Using the spin of an open shell in a 2-RDM bound: 7 electrons in 6 orbitals of HS···H···AlH₂ with H1 1.72 Å from S and 1.67 Å from Al

The reacting complex HS···H···AlH₂, with H1 1.72 Å from S and 1.67 Å from Al, in a straight line. It lies in the xy plane. Bond lengths in Å: S–H3 1.33. We keep 7 electrons in 6 atom-centred combinations of ROHF/6-31G* orbitals of the doublet, and freeze the other 26. They are 1 = sp(S→H3), 2 = s(H3), 3 = s(H1), 4 = p(S), 5 = sp(Al), 6 = pz(S).

H = Σ h_pq E_pq + ½ Σ (pq|rs)(E_pq E_rs − δ_qr E_ps), where E_pq = a_p†a_q + b_p†b_q, and a and b annihilate up and down electrons. Our bounds are for this finite model, defined by these rounded integrals, with h_pq = h_qp, (pq|rs) = (qp|rs) = (rs|pq) and all others zero. Repulsion integrals under 2 were replaced by their mean field. All energies are in millihartree.
h11 = −2771, h22 = −2350, h33 = −2300, h44 = −2590, h55 = −1452, h66 = −2488, h12 = −387, h13 = −27, h14 = −98, h15 = −29, h23 = 8, h24 = −23, h25 = −20, h34 = −194, h35 = −292, h45 = −22
(11|11) = 603, (11|22) = 431, (11|33) = 284, (11|44) = 472, (11|55) = 177, (11|66) = 453, (22|22) = 795, (22|33) = 228, (22|44) = 322, (22|55) = 160, (22|66) = 315, (33|33) = 826, (33|44) = 327, (33|55) = 363, (33|66) = 273, (44|44) = 493, (44|55) = 190, (44|66) = 423, (55|55) = 386, (55|66) = 176, (66|66) = 457
(12|12) = 16, (13|13) = 2, (14|14) = 46, (16|16) = 42, (24|24) = 3, (26|26) = 3, (34|34) = 8, (35|35) = 14, (36|36) = 2, (45|45) = 2, (46|46) = 29
(11|12) = 27, (11|13) = −6, (11|14) = 12, (11|15) = 7, (11|23) = −2, (11|34) = −3, (11|35) = 4, (11|45) = 6, (22|12) = 31, (22|13) = −3, (22|14) = 9, (22|15) = 7, (22|35) = 5, (22|45) = 3, (33|13) = −3, (33|14) = 28, (33|23) = −2, (33|24) = 5, (33|25) = −3, (33|34) = 14, (33|45) = 4, (44|14) = 11, (44|15) = 4, (44|23) = −2, (44|34) = 5, (44|35) = 3, (44|45) = 7, (55|13) = −2, (55|14) = 10, (55|24) = 4, (55|25) = −5, (55|34) = 2, (55|35) = 21, (55|45) = −3, (66|12) = 2, (66|13) = −2, (66|14) = 5, (66|15) = 3, (66|35) = 5, (66|45) = 6
(12|14) = 3, (12|15) = 2, (13|14) = −2, (14|34) = 7, (14|45) = 3, (16|26) = 2, (16|46) = 5, (16|56) = 3, (34|45) = 2, (46|56) = 2

How cheaply can we narrow the window on the energy E of the lowest doublet, and how much comes from its spin alone? The variational 2-RDM (two-electron reduced density matrix) lower bound, or bootstrap, is a semidefinite program. Its unknowns are the one- and two-body moments (expectation values), and it minimizes ⟨H⟩ under conditions that the true state meets. The moments that it finds, the minimizer, need not be those of any state. They can be taken real, and averaged over spin rotations and the changes of orbitals' signs that leave H unchanged. For an open shell, averaging over rotations makes the program smaller but the bound weaker. We start with the sum rules ⟨N⟩ = 7, ⟨E_pq N⟩ = 7⟨E_pq⟩ and ⟨S²⟩ = ¾, and with ⟨O†O⟩ ≥ 0 for every O that removes two electrons (the P condition), adds two (Q) or moves one (G). Our plan from the start is to take the state with Sz = S in place of the average over rotations. In the first step we compare that with some cheap conditions, and then we set a target for the gap. At each later step we try further conditions, going on to larger ones, up to a limit, if none gains much. We shortlist them by their results, and from that list keep the cheapest that meets the target, or else the cheapest that gains at least three quarters as much as the best.

For orbital 1, say, α1 = a1†a1, β1 = b1†b1, α1′ = 1 − α1, n1 = E11, m1 = 2 − n1, q1 = n1 − 1, S1 is its spin, and z1 and s1 project on zero and single occupation. A configuration lists the number of electrons in each orbital. The upper bound comes from a trial state, here the lowest doublet eigenvector, at −10941.958. Its main configurations, with their weights rounded down, are 111112 27.8%, 112102 13.9%, 201112 11.5%, 021112 7.9%, 202102 5.4%, 111202 5.4%. Numbers are computed in floating point unless they are called proved. Proved bounds are rounded outwards. Unproved energies and gains can be off by 1 in their last digit, as we round them so that they add up. Working uses the printed numbers, an expectation value given without working uses the unrounded moments, and a 0 may be a small number rounded.

Step 1. P, Q and G give −10946.600, which leaves a gap of 4.642. We show a few of the moments, rounded, in units of 10⁻⁴. We mostly pick ones that differ a lot from the trial state's, or that a test below depends on.
moment | meaning | trial state | minimizer
S1·S2 | spin correlation of sp(S→H3) and s(H3) | −4399 | −4437
S1·S4 | spin correlation of sp(S→H3) and p(S) | 208 | 359
S2·S4 | spin correlation of s(H3) and p(S) | −226 | −376
S3·S4 | spin correlation of s(H1) and p(S) | −1392 | −1501
S3·S6 | spin correlation of s(H1) and pz(S) | 0 | 13
S5·S6 | spin correlation of sp(Al) and pz(S) | 0 | 11
E43 | an electron from s(H1) to p(S) | 5015 | 5046
Against the trial state, the minimizer changes the terms of H that move no electrons by −5.90. Among the others, it saves most on moving an electron from s(H1) to p(S) (−1.12), then a pair from pz(S) to sp(S→H3) (−0.62), then an electron from sp(S→H3) to s(H1) (−0.50).

In this step we search separately for inequalities that involve the total spin, and reserve up to two numbered tests for them, even if other kinds of test promise more. To find the other numbered tests, we scan thousands of simple inequalities and equations at the minimizer, and pick a few that it breaks, favouring short ones with a large estimated gain.

(1) While pz(S) holds one electron, the other orbitals have spin 0 or 1, to make ½ in all. Then S6·S = ½(S² + S6² − (S − S6)²) is ¾ or −¼. So S6·S ≤ ¾ s6.
⟨S6·S⟩ = ⟨¾ s6 + S1·S6 + S2·S6 + S3·S6 + S4·S6 + S5·S6⟩ = ¾(44) + 9 + 7 + 13 + 1 + 11 = 74
⟨¾ s6 − S6·S⟩ = ¾(44) − 74 = −41, which is impossible. The trial state gives 0.

(2) An odd number of electrons in s(H1), p(S), sp(Al) and pz(S) leaves a net spin. With Y = q3 + q4 + q5 − m6 and T = S3 + S4 + S5 − S6, Y + 2Tz is odd, so its square is at least 1, and averaging over rotations gives 3Y² + 4T² ≥ 3.
⟨Y²⟩ = ⟨3 + m6 − s3 − s4 − s5 + 2 z6 + 2 q3q4 + 2 q3q5 − 2 q3m6 + 2 q4q5 − 2 q4m6 − 2 q5m6⟩ = 30000 + 75 − 5860 − 7857 − 5962 + 2(16) + 2(−1101) + 2(−3048) − 2(−15) + 2(−965) − 2(73) − 2(26) = 32
⟨T²⟩ = ⟨¾ s3 + ¾ s4 + ¾ s5 + ¾ s6 + 2 S3·S4 + 2 S3·S5 − 2 S3·S6 + 2 S4·S5 − 2 S4·S6 − 2 S5·S6⟩ = ¾(5860) + ¾(7857) + ¾(5962) + ¾(44) + 2(−1501) + 2(−3187) − 2(13) + 2(996) − 2(1) − 2(11) ≈ 7358
⟨3Y² + 4T² − 3⟩ = 3(32) + 4(7358) − 30000 = −472, which is impossible. The trial state gives 150. Mixing in 472/622 ≈ 76% of the trial state would repair it, so alone it can close at most that much of the gap.

Erdahl's T2 condition is ⟨O†O + OO†⟩ ≥ 0 for any sum O of products of a creator followed by two annihilators. The three-body terms cancel.
(3) This tests the spins and occupations of sp(S→H3), s(H3) and p(S) with the T2 operators u = b1†a1a2, v = b6†a2a6 and w = b4†a2a4, writing (u,v) for ⟨u†v + vu†⟩.
(u,u) = ⟨α1β1′α2 + α1′β1α2′⟩ = ⟨½ s1 + ⅔ S1·S2⟩ = ½(5930) + ⅔(−4437) = 7
(v,v) = ⟨α2α6β6′ + α2′α6′β6⟩ = ⟨½ m6 − z6 + ⅔ S2·S6⟩ = ½(75) − 16 + ⅔(7) ≈ 26.2
(w,w) = ⟨α2α4β4′ + α2′α4′β4⟩ = ⟨½ s4 + ⅔ S2·S4⟩ = ½(7857) + ⅔(−376) ≈ 3678
(u,v) = ⟨a1†b6†b1a6⟩ = ⟨−⅔ S1·S6⟩ = −⅔(9) = −6
(u,w) = ⟨a1†b4†b1a4⟩ = ⟨−⅔ S1·S4⟩ = −⅔(359) ≈ −239
(v,w) = ⟨−a4†b6†b4a6⟩ = ⟨⅔ S4·S6⟩ = ⅔(1) ≈ 0.7
For O = 19u + 3v + w, (O,O) = 361(7) + 9(26.2) + 3678 + 114(−6) + 38(−239) + 6(0.7) = −3321, which is impossible. The trial state gives 3099.

T1 is like T2, but for products of three annihilators. Braces limit O to some orbitals. Three sets in braces give the orbitals for each of O's three factors. Doublet or quartet limits O to that spin. We can ask that a few orbitals have a positive reduced density matrix, with only the electron numbers and spins that the other orbitals can complete. Its higher moments are new unknowns, shared with any other condition on those orbitals.
A condition's cost is its number of Lagrange multipliers: one for an equation or inequality, and r(r + 1)/2 for each spin block with r rows, which makes 2034 for P, Q and G. Its least eigenvalue is that of its matrix at the current minimizer, in the moments' units, with a row for each distinct product of operators. Its gain is the rise in the bound when we add it and solve again. A density matrix has a row for each allowed state. Higher moments are chosen to make the least eigenvalue as large as possible, even where kept conditions share them.
Instead of averaging over rotations, we can take the member |ψ⟩ of the multiplet with Sz = S. Its up and down moments are then separate unknowns, the sum rules say that N↑ − 4, N↓ − 3 and S₊ = Σ a_p†b_p annihilate it, and each block has one change in Sz instead of one spin.
To search for good orbitals for a type of condition, we estimate the gains of many choices, solve with up to three of the most promising, and list the best. Other candidates may just take the orbitals of a numbered test. In all we solve with 12 conditions, and list 10.
condition | cost | least eigenvalue | gain
(2) alone | 1 | – | 0.132
(1) alone | 1 | – | 0.120
(1) for every choice of orbitals | 6 | – | 0.120
(3) with any coefficients | 6 | −9.6 | 0.213
quartet T2 on {3,4,5} | 45 | −41 | 0.560
quartet T1 | 210 | −21 | 0.278
T2 on {1,4,6}†{2}{1,4,6} | 216 | −16 | 0.391
density matrices of {1,2,4}, {1,2,6} and {3,4,5} | 312 | −4.6 | 2.704
doublet T2 on {2,3,4,5}†{3,4,5}{3,4,5} | 666 | −68 | 1.274
P, Q and G for Sz = S | 5772 | – | 3.597
Taking Sz = S gains most in this table, but we put a low cap on the others' cost. Adding all of T1 instead would gain 3.303 at a cost of 2695. As planned, we take Sz = S from now on, and the gap falls to 1.045. We set a target of 0.1.

Step 2.
moment | meaning | trial state | minimizer
α1 − β1 | spin density of sp(S→H3) | 321 | 350
α4 − β4 | spin density of p(S) | 7276 | 7248
S1·S5 | spin correlation of sp(S→H3) and sp(Al) | 45 | −2
S2·S4 | spin correlation of s(H3) and p(S) | −226 | −274
E43 | an electron from s(H1) to p(S) | 5015 | 5028

The negative eigenvalues of the whole T1 matrix, over spin orbitals, add up to −270 in those units, with most weight on products of the orbitals 345 (8%), 234 (6%), 134 (6%) and 124 (5%). Those of T2 add up to −1522, led by 1†12 (3%), 4†12 (3%), 2†12 (2%) and 4†34 (2%).

(4) This tests the amplitude for moving an electron from s(H3) to p(S) with the T2 operators u = a4†b1b2, v = a2†b1b2 and w = a4†b1b4.
(u,u) = ⟨β1β2α4′ + β1′β2′α4⟩ = ⟨α4 + β1β2 − β1α4 − β2α4⟩ = 1
(v,v) = ⟨β1α2′β2 + β1′α2β2′⟩ = ⟨α2 − β1α2 + β1β2 − α2β2⟩ = 14
(w,w) = ⟨β1α4′β4 + β1′α4β4′⟩ = ⟨α4 − β1α4 + β1β4 − α4β4⟩ = 3859
(u,v) = ⟨a4†a2 − a4†a2β1 − a4†a2β2⟩ = −1
(u,w) = ⟨b4†b2β1 − b4†b2α4⟩ = −96
(v,w) = ⟨−a2†b4†b2a4⟩ = −174
For O = 20u + 10v + w, (O,O) = 400(1) + 100(14) + 3859 + 400(−1) + 40(−96) + 20(−174) = −2061, which is impossible. The trial state gives 1276. So alone it can close at most 2061/3337 ≈ 62% of the gap.

(5) In a doublet, the spins of sp(S→H3) and s(H3) are correlated equally along every axis, since 3 S1z S2z − S1·S2 has spin 2, which can't couple ½ to ½.
⟨3 S1z S2z − S1·S2⟩ = ⟨½ α1α2 − ½ β1α2 − ½ α1β2 + a1†b2†b1a2 + ½ β1β2⟩ = ½(27) − ½(2787) − ½(3124) + 2934 + ½(10) = −3, which is impossible.

T2′ extends T2 by letting each of its two squares add its own single annihilators, on any of the same orbitals, to O. Spin-resolved P, Q and G count only the part of O|ψ⟩ whose spin equals its Sz = M ≥ 0. With O′ = [S₊, O] and O″ = [S₊, O′], its squared norm is ⟨O†O⟩ − ⟨O′†O′⟩/(2M + 2) + ⟨O″†O″⟩/(2(2M + 2)(2M + 3)). The quadrupole sum rules say that all two-body operators of spin 2 have zero expectation in a doublet. The Brillouin conditions are ⟨[H, E_pq]⟩ = 0, which holds in any eigenstate.
We solve with 16 conditions, and list 11.
condition | cost | least eigenvalue | gain
(4) alone | 1 | – | 0.010
Brillouin conditions | 15 | – | 0.000
T1 on {3,4,5} | 92 | −5.3 | 0.033
T1 on {3}{3,5}{2,4,5} | 116 | −6.7 | 0.051
T2 on {5,6} | 116 | −0.11 | 0.000
quadrupole sum rules | 120 | – | 0.121
T2 on {3,4}†{2}{1,4} | 176 | −4.8 | 0.032
T2′ on {5,6} | 216 | −0.11 | 0.000
spin-resolved P | 786 | −4.4 | 0.030
spin-resolved Q | 786 | −11 | 0.060
spin-resolved G | 3294 | −19 | 0.308
Nothing comes from the Brillouin conditions, since P, Q and G are the same in any orbitals, so that no rotation of the minimizer can lower its energy. We keep spin-resolved G, and the gap falls to 0.737.

Step 3.
moment | meaning | trial state | minimizer
α4 − β4 | spin density of p(S) | 7276 | 7252
α5 − β5 | spin density of sp(Al) | 2975 | 2991
S1·S5 | spin correlation of sp(S→H3) and sp(Al) | 45 | 1
S2·S5 | spin correlation of s(H3) and sp(Al) | −47 | −2
E43 | an electron from s(H1) to p(S) | 5015 | 5026

The negative eigenvalues of T1 add up to −175, led by 345 (9%), 122 (5%), 123 (5%) and 134 (5%). Those of T2 add up to −893, led by 4†12 (3%), 1†12 (3%), 2†12 (3%) and 3†34 (2%).

(6) In a doublet, the spins of sp(Al) and pz(S) are correlated equally along every axis, since 3 S5z S6z − S5·S6 has spin 2, which can't couple ½ to ½.
⟨3 S5z S6z − S5·S6⟩ = ⟨−½ α5α6′ + ½ β5α6′ + ½ α5β6′ + a5†b6†b5a6 − ½ β5β6′⟩ = −½(5) + ½(2) + ½(7) + 1 − ½(12) = −3, which is impossible.

We solve with 17 conditions, and list 11.
condition | cost | least eigenvalue | gain
Brillouin conditions | 15 | – | 0.000
T2 on {4,6} | 116 | −0.84 | 0.001
quadrupole sum rules | 120 | – | 0.087
T2′ on {4,6} | 216 | −0.85 | 0.001
T2 on {1,3,4,5}†{1,2}{1,2} | 440 | −2.8 | 0.015
T1 on {3}{3,4,5}{1,2,4,5} | 492 | −4.6 | 0.051
T1 on {1,2,4,6} | 620 | −4.1 | 0.110
spin-resolved Q | 786 | −1.7 | 0.037
spin-resolved P | 786 | −1.5 | 0.008
density matrices of {1,2,4}, {1,3,4}, {2,3,4} and {3,4,5} | 872 | – | 0.327
T2 on {1,4,5}†{1,2}{1,2,4} | 1212 | −3.8 | 0.087
We keep the density matrices of {1,2,4}, {1,3,4}, {2,3,4} and {3,4,5}, and the gap falls to 0.410.

Step 4. The unit is now 10⁻⁵.
moment | meaning | trial state | minimizer
z6 | pz(S) empty | 34 | 64
α1 − β1 | spin density of sp(S→H3) | 3215 | 3286
α4 − β4 | spin density of p(S) | 72757 | 72614
S1·S5 | spin correlation of sp(S→H3) and sp(Al) | 453 | 320
E43 | an electron from s(H1) to p(S) | 50145 | 50187
Against the trial state, the minimizer changes the terms of H that move no electrons by −0.40. Among the others, it saves most on moving an electron from s(H1) to p(S) (−0.16), then a pair from pz(S) to sp(S→H3) (−0.11), then a pair from sp(S→H3) to p(S) (−0.08).

The negative eigenvalues of T1 add up to −1417, led by 345 (7%), 123 (6%), 135 (6%) and 235 (5%). Those of T2 add up to −6526, led by 2†12 (3%), 1†12 (3%), 4†12 (2%) and 5†12 (2%).

(7) O = a4†b6† + b4†a6† leads to M = ½, and has O′ = 2 a4†a6† and O″ = 0.
⟨O†O⟩ = ⟨α6′ + β6′ − β4α6′ − α4β6′ − 2 a4†b6†b4a6⟩ = 64 + 123 − 62 − 121 − 2(−1) = 6
⟨O′†O′⟩ = ⟨4 α6′ − 4 α4α6′⟩ = 4(64) − 4(42) = 88
So the part with that spin has a squared norm proportional to 3⟨O†O⟩ − ⟨O′†O′⟩ = 3(6) − 88 = −70, which is impossible. The trial state gives 58. So alone it can close at most 70/128 ≈ 55% of the gap.

(8) X = α4 + α6′ − β6′ takes integer values, so X(X − 1) ≥ 0.
⟨½X(X − 1)⟩ = ⟨β6′ + α4α6′ − α4β6′ − α6′β6′⟩ = 123 + 42 − 121 − 64 = −20, which is impossible. The trial state gives 0.

We solve with 25 conditions, and list 12. From a long list like this one we also drop some at random, but never the best of all.
condition | cost | least eigenvalue | gain
(8) alone | 1 | – | 0.008
(7) alone | 1 | – | 0.004
density matrix of {4,6} | 26 | – | 0.008
quadrupole sum rules | 120 | – | 0.071
T2′ on {4,6} | 216 | −20 | 0.008
T1 on {1,2,4,6} | 620 | −20 | 0.034
T1 on {1,2,3,6} | 620 | −34 | 0.035
spin-resolved Q | 786 | −17 | 0.018
spin-resolved P | 786 | −8.1 | 0.003
T2 on {3,4,5}†{2}{1,3,4,5} | 1488 | −54 | 0.015
T1 on {2,3}{2,4,5}{1,3,4,5} | 1572 | −69 | 0.100
T1 on {1,2,3,4,5} | 2660 | −93 | 0.174
The last addition has raised the gain of T2′ on {4,6} from 0.001 to 0.008. We keep T1 on {1,2,3,4,5}, and the gap falls to 0.236.

Step 5.
moment | meaning | trial state | minimizer
m6 | holes in pz(S) | 67 | 144
z6 | pz(S) empty | 34 | 62
α4 − β4 | spin density of p(S) | 72757 | 72690
α5 − β5 | spin density of sp(Al) | 29750 | 29806
E43 | an electron from s(H1) to p(S) | 50145 | 50175

The negative eigenvalues of T1 add up to −204, led by 122 (19%), 112 (10%), 126 (9%) and 345 (7%). Those of T2 add up to −1820, led by 1†12 (4%), 2†12 (3%), 6†26 (3%) and 6†56 (2%).

(9) The spin of sp(S→H3) can couple to pz(S) only while that holds one electron, and S1·S6 is −¾ in a singlet and ¼ in a triplet. So S1·S6 ≤ ¼ s6.
⟨¼ s6 − S1·S6⟩ = ¼(20) − 11 = −6, which is impossible. The trial state gives 0.

We solve with 13 conditions, and list 11.
condition | cost | least eigenvalue | gain
(9) alone | 1 | – | 0.003
(9) for every choice of orbitals | 30 | – | 0.004
quadrupole sum rules | 120 | – | 0.031
T2 on {6}†{6}{1,2,4,5} | 176 | −19 | 0.010
spin-resolved Q | 786 | −7.3 | 0.003
spin-resolved P | 786 | −0.73 | 0.001
T1 on {2,3}{2,4,5}{1,3,4,5} | 1572 | 0 | 0.000
T1 on {1,2,3,4,6} | 2660 | −22 | 0.048
T2 on {1,2,3,4,5,6}†{1,4}{2,6} | 5856 | −18 | 0.013
T2′ on {1,2,4}†{2,3}{1,2,3,4,5} | 6782 | −6.8 | 0.013
all of T1 | 8610 | −32 | 0.122
The last addition has cut the gain of T1 on {2,3}{2,4,5}{1,3,4,5} from 0.100 to 0.000. We keep all of T1, and the gap falls to 0.114.

Step 6.
moment | meaning | trial state | minimizer
α2 − β2 | spin density of s(H3) | −3016 | −3046
α4 − β4 | spin density of p(S) | 72757 | 72727
S1·S3 | spin correlation of sp(S→H3) and s(H1) | −308 | −363
S2·S3 | spin correlation of s(H3) and s(H1) | 219 | 278
E43 | an electron from s(H1) to p(S) | 50145 | 50152

The whole T1 matrix has hardly any negative part. The negative eigenvalues of T2 add up to −894, led by 1†12 (5%), 2†12 (4%), 4†35 (3%) and 2†24 (3%).

(10) In a doublet, the spins of p(S) and pz(S) are correlated equally along every axis, since S4·S6 − 3 S4z S6z has spin 2, which can't couple ½ to ½.
⟨S4·S6 − 3 S4z S6z⟩ = ⟨½ α4α6′ − ½ β4α6′ − ½ α4β6′ − a4†b6†b4a6 + ½ β4β6′⟩ = ½(30) − ½(32) − ½(60) − (−2) + ½(42) = −8, which is impossible.

condition | cost | least eigenvalue | gain
Brillouin conditions | 15 | – | 0.001
quadrupole sum rules | 120 | – | 0.023
spin-resolved P | 786 | −1.0 | 0.001
spin-resolved Q | 786 | −5.4 | 0.003
T1 on {1,2,3,4,6} | 2660 | 0.51 | 0.000
T2 on {1,2,4}†{1,3,5}{1,2,3,4,5} | 8946 | −8.3 | 0.012
T2′ on {1,2,4,5} | 9912 | −10 | 0.023
We keep the quadrupole sum rules, and the gap falls to 0.091.

That meets the target. All three spin-resolved conditions and the quadrupole sum rules, in place of our additions, would leave 0.597. Leaving out each addition in turn would lose 0.010, 0.040, 0.000, 0.114 and 0.023. So T1 on {1,2,3,4,5}, the costliest that the target can spare, could now be dropped, which would save 2660 and leave a gap of 0.091. For comparison, P, Q and G for Sz = S would leave 0.209 with all of T1 at a cost of 8610, or 0.002 with all of T2′ at a cost of 109632.

For the conditions that we kept, the Lagrange multipliers write H as a constant plus terms with nonnegative expectation values (a sum-of-squares certificate, too long to print). Rounding them and the trial state, checking in exact arithmetic and rounding the result outwards proves −10942.049 ≤ E ≤ −10941.957.
Evaluating the certificate in the trial state shows where the remaining gap is, rounded so as to add up: 0.002 in P, 0.009 in Q, 0.002 in G, 0.031 in spin-resolved G, 0.017 in the density matrices of {1,2,4}, {1,3,4}, {2,3,4} and {3,4,5}, 0.003 in T1 on {1,2,3,4,5} and 0.027 in all of T1. The other condition has under 0.001.